The head of the 1 ← 0 band of ⁹Be⁷⁵As

For the ⁴Σ⁻ state of ⁹Be⁷⁵As, with electron spin ignored, let ρ = r/(2.208 Å) > 0 be the scaled bond length and z = 1 − 1/ρ. At rotational quantum number J, in cm⁻¹,

H_J = 0.4298(−d²/dρ² + J(J + 1)/ρ²) + V, V = 147400z² − 185000z³ − 470000z⁴ − 603000z⁵ + 5300000z⁶.

The constant B = 0.4298 belongs to the reduced mass 8.0445 u. V was fitted to CCSD(T)/def2-TZVPP energies from 1.88 to 2.74 Å (rms error 6 cm⁻¹ about its unrounded minimum) and made to keep a single well outside that range; the rounded numbers define H_J.

Its eigenvalues are E(v, J), v = 0, 1, …. The R branch has lines R(J) = E(1, J + 1) − E(0, J). Find a J at which they stop rising and turn back, and prove it. All claims are about this model, not about experiment.

Bounds, including derived ones, are rounded outwards (lower ones down, upper ones up). Widths come from the rounded bounds, not all of which are printed.

An uncertified grid solution has rotational constants B₀ = 0.427262 and B₁ = 0.421990. With m = J + 1 the lines are then near 490.77 + 0.849252m − 0.005272m², highest at J ≈ 79.54. The centrifugal term −4Dm³, with D = 0.4298²/147400 = 1.25×10⁻⁶, moves this to 72.0, and the grid's own lines peak at J = 67. A proof needs opposite signs for

R(67) − R(66) = E(1, 68) − E(1, 67) − E(0, 67) + E(0, 66),
R(68) − R(67) = E(1, 69) − E(1, 68) − E(0, 68) + E(0, 67).

Upper bounds alone decide neither. Sharp lower bounds up to v = 1 need a rough one on v = 2. Sturm's theorem gives V ≥ 71400(z + 0.009)² − 12 on z < 1. This Kratzer potential has the exact levels 71400·1.009²·(1 − g/n²) − 12, with g = 71400/0.4298 = 166123.779 and n = v + ½ + √(g + (J + ½)²). Hence E(2, 66) ≥ 2722.4 (n = 415.472189), E(2, 67) ≥ 2777 (n = 415.634395), E(2, 68) ≥ 2832.3 (n = 415.798958) and E(2, 69) ≥ 2888.3 (n = 415.965873).

At J = 68, the 2 functions ρ^(562 + k) exp(−550ρ), k = 0, 1, have Ritz values θ = 2226.38, 2691.72, rounded up. The residuals (H − θᵢ)φᵢ of the Ritz vectors have the Gram matrix

G ≈ [184.0, −18.82; −18.82, 716.4].

The distances to 2832.3 are d = 605.9, 140.6. Lehmann's lower bounds are the eigenvalues of the matrix form of Temple's formula,

θᵢδᵢⱼ − Gᵢⱼ/√(dᵢdⱼ) ≈ [2226.07, 0.06; 0.06, 2686.62],

namely E(0, 68) ≥ 2226.06 and E(1, 68) ≥ 2686.62.

The table's first two rows take their upper bounds from ρ^562 to ρ^563, times exp(−550ρ), and each later row adds one power at either end. Widths of enclosures are relative to 2B = 0.8596, the spacing of lines near the band's origin. Bounds that are not printed are kept to 7 decimals. Lehmann's times leave out optimizing the Kratzer potential and the exponents.

lower bounds | width of E(0, 68) | width of E(1, 68) | R(67) − R(66) | R(68) − R(67) | time
Kratzer | 8240% | 22900% | [−267, 268] | [−268, 268] | 200 ms
Lehmann, 2 functions | 37% | 593% | [−6, 6] | [−6, 6] | 20 ms
Lehmann, 4 functions | 0.078% | 586% | [−6, 6] | [−6, 6] | 20 ms
Lehmann, 6 functions | 0.044% | 2.1% | [−0.018, 0.018] | [−0.037, 0.004] | 30 ms
Lehmann, 8 functions | 5.8×10⁻⁵% | 0.37% | [−0.0023, 0.0038] | [−0.0186, −0.0118] | 30 ms
Lehmann, 10 functions | 2.3×10⁻⁵% | 0.0075% | [0.00082, 0.00095] | [−0.01510, −0.01495] | 40 ms
Lehmann, 12 functions | 1.2×10⁻⁵% | 0.00043% | [0.0008890, 0.0008960] | [−0.0150268, −0.0150185] | 50 ms
Lehmann, 14 functions | 1.2×10⁻⁵% | 3.5×10⁻⁵% | [0.0008924, 0.0008931] | [−0.0150227, −0.0150220] | 60 ms

Both signs are first decided with 10 functions. The last row gives

J | E(0, J) | E(1, J + 1) | R(J)
66 | [2114.0405008, 2114.0405009] | [2635.4574977, 2635.4574979] | [521.4169968, 521.4169971]
67 | [2169.7470221, 2169.7470222] | [2691.1649117, 2691.1649120] | [521.4178895, 521.4178899]
68 | [2226.2372674, 2226.2372675] | [2747.6401347, 2747.6401349] | [521.4028672, 521.4028675]

So the R branch of ⁹Be⁷⁵As turns back at J = 67, about 30.6 cm⁻¹ above the band's origin. The rigid estimate 79.54 is 13 lines too late, and the corrected one, 72.0, is 5 lines too late.

Gaps and ratios use the printed bounds unless stated. Intermediate decimals and uncertified values are each rounded from full precision, but the formula for the lines and both estimates of J use the printed constants.